Envelope bounds from Coulomb and oscillator tangents

(a) A particle in two dimensions has H = −∇² + V with V = ln(r² + 2)/2 (ħ²/2m = 1). E(n, ℓ) is the level with n radial nodes and angular momentum ℓ. Enclose E(0, 2), E(1, 0) and E(2, 1).
(b) As in (a), with V = ln(r² + 2).
(c) As in (a), with V = 2 ln(r² + 2).

Bounds are rounded outwards (lower ones down, upper ones up). Percentage gaps come from the rounded numbers as printed.

(a) Here V′ = r/(r² + 2), and
  (r²V′)′ = r²(r² + 6)/(r² + 2)² ≥ 0
  (V′/r)′ = −2r/(r² + 2)² ≤ 0
So V is convex in −1/r and concave in r². It lies above each tangent A − Z/r, with levels A − Z²/(2n + 2ℓ + 1)², and below each tangent B + ω²r², with levels B + ω(4n + 2ℓ + 2).

E(0, 2). The best Coulomb contact solves r³V′ = 25/2, near r = 3.78. At r = 4, Z = r²V′ = 32/9 and A = V + rV′ = 8/9 + (1/2) ln 18, so E ≥ 8/9 + (1/2) ln 18 − (32/45)² > 1.828. For the oscillator r³V′ = 18 near 4.45. At r = 9/2, ω² = V′/(2r) = 2/89 and B = V − rV′/2 = ln(89/4)/2 − 81/178, so E ≤ ln(89/4)/2 − 81/178 + 6√(2/89) < 1.996.

E(1, 0). The best Coulomb contact solves r³V′ = 9/2, near r = 2.45. At r = 5/2, Z = r²V′ = 125/66 and A = V + rV′ = 25/33 + ln(33/4)/2, so E ≥ 25/33 + ln(33/4)/2 − (125/198)² > 1.414. For the oscillator r³V′ = 18 near 4.45. At r = 4, ω² = V′/(2r) = 1/36 and B = V − rV′/2 = (1/2) ln 18 − 4/9, so E ≤ (1/2) ln 18 − 4/9 + 6√(1/36) < 2.001.

E(2, 1). The best Coulomb contact solves r³V′ = 49/2, near r = 5.13. At r = 5, Z = r²V′ = 125/27 and A = V + rV′ = 25/27 + (1/2) ln 27, so E ≥ 25/27 + (1/2) ln 27 − (125/189)² > 2.136. For the oscillator r³V′ = 72 near 8.60. At r = 9, ω² = V′/(2r) = 1/166 and B = V − rV′/2 = (1/2) ln 83 − 81/166, so E ≤ (1/2) ln 83 − 81/166 + 12√(1/166) < 2.653.

The bounds, and their gap as a share of the state's kinetic energy, are
level | lower | upper | numerical (uncertified) | kinetic energy (uncertified) | gap
E(0, 2) | 1.828 | 1.996 | 1.9187 | 0.438 | 38%
E(1, 0) | 1.414 | 2.001 | 1.8328 | 0.405 | 145%
E(2, 1) | 2.136 | 2.653 | 2.4505 | 0.459 | 113%

(b) Here V′ = 2r/(r² + 2), and
  (r²V′)′ = 2r²(r² + 6)/(r² + 2)² ≥ 0
  (V′/r)′ = −4r/(r² + 2)² ≤ 0
So V is convex in −1/r and concave in r².

E(0, 2). The best Coulomb contact solves r³V′ = 25/2, near r = 2.80. At r = 8/3, Z = r²V′ = 512/123 and A = V + rV′ = 64/41 + ln(82/9), so E ≥ 64/41 + ln(82/9) − (512/615)² > 3.07. For the oscillator r³V′ = 18 near 3.27. At r = 3, ω² = V′/(2r) = 1/11 and B = V − rV′/2 = ln 11 − 9/11, so E ≤ ln 11 − 9/11 + 6√(1/11) < 3.39.

E(1, 0). The best Coulomb contact solves r³V′ = 9/2, near r = 1.88. At r = 2, Z = r²V′ = 8/3 and A = V + rV′ = 4/3 + ln 6, so E ≥ 4/3 + ln 6 − (8/9)² = 44/81 + ln 6 > 2.33. For the oscillator r³V′ = 18 near 3.27. At r = 3, ω² = V′/(2r) = 1/11 and B = V − rV′/2 = ln 11 − 9/11, so E ≤ ln 11 − 9/11 + 6√(1/11) < 3.39.

E(2, 1). The best Coulomb contact solves r³V′ = 49/2, near r = 3.74. At r = 4, Z = r²V′ = 64/9 and A = V + rV′ = 16/9 + ln 18, so E ≥ 16/9 + ln 18 − (64/63)² > 3.63. For the oscillator r³V′ = 72 near 6.16. At r = 6, ω² = V′/(2r) = 1/38 and B = V − rV′/2 = ln 38 − 18/19, so E ≤ ln 38 − 18/19 + 12√(1/38) < 4.64.

The bounds, and their gap as a share of the state's kinetic energy, are
level | lower | upper | numerical (uncertified) | kinetic energy (uncertified) | gap
E(0, 2) | 3.07 | 3.39 | 3.255 | 0.801 | 40%
E(1, 0) | 2.33 | 3.39 | 3.128 | 0.740 | 143%
E(2, 1) | 3.63 | 4.64 | 4.278 | 0.876 | 115%

(c) Here V′ = 4r/(r² + 2), and
  (r²V′)′ = 4r²(r² + 6)/(r² + 2)² ≥ 0
  (V′/r)′ = −8r/(r² + 2)² ≤ 0
So V is convex in −1/r and concave in r².

E(0, 2). The best Coulomb contact solves r³V′ = 25/2, near r = 2.12. At r = 11/5, Z = r²V′ = 5324/855 and A = V + rV′ = 484/171 + 2 ln(171/25), so E ≥ 484/171 + 2 ln(171/25) − (5324/4275)² > 5.12. For the oscillator r³V′ = 18 near 2.45. At r = 5/2, ω² = V′/(2r) = 8/33 and B = V − rV′/2 = 2 ln(33/4) − 50/33, so E ≤ 2 ln(33/4) − 50/33 + 6√(8/33) < 5.66.

E(1, 0). The best Coulomb contact solves r³V′ = 9/2, near r = 1.47. At r = 3/2, Z = r²V′ = 54/17 and A = V + rV′ = 36/17 + 2 ln(17/4), so E ≥ 36/17 + 2 ln(17/4) − (18/17)² > 3.89. For the oscillator r³V′ = 18 near 2.45. At r = 5/2, ω² = V′/(2r) = 8/33 and B = V − rV′/2 = 2 ln(33/4) − 50/33, so E ≤ 2 ln(33/4) − 50/33 + 6√(8/33) < 5.66.

E(2, 1). The best Coulomb contact solves r³V′ = 49/2, near r = 2.78. At r = 3, Z = r²V′ = 108/11 and A = V + rV′ = 36/11 + 2 ln 11, so E ≥ 36/11 + 2 ln 11 − (108/77)² > 6.10. For the oscillator r³V′ = 72 near 4.45. At r = 4, ω² = V′/(2r) = 1/9 and B = V − rV′/2 = 2 ln 18 − 16/9, so E ≤ 2 ln 18 − 16/9 + 12√(1/9) = 20/9 + 2 ln 18 < 8.01.

The bounds, and their gap as a share of the state's kinetic energy, are
level | lower | upper | numerical (uncertified) | kinetic energy (uncertified) | gap
E(0, 2) | 5.12 | 5.66 | 5.464 | 1.41 | 38%
E(1, 0) | 3.89 | 5.66 | 5.287 | 1.31 | 135%
E(2, 1) | 6.10 | 8.01 | 7.379 | 1.64 | 116%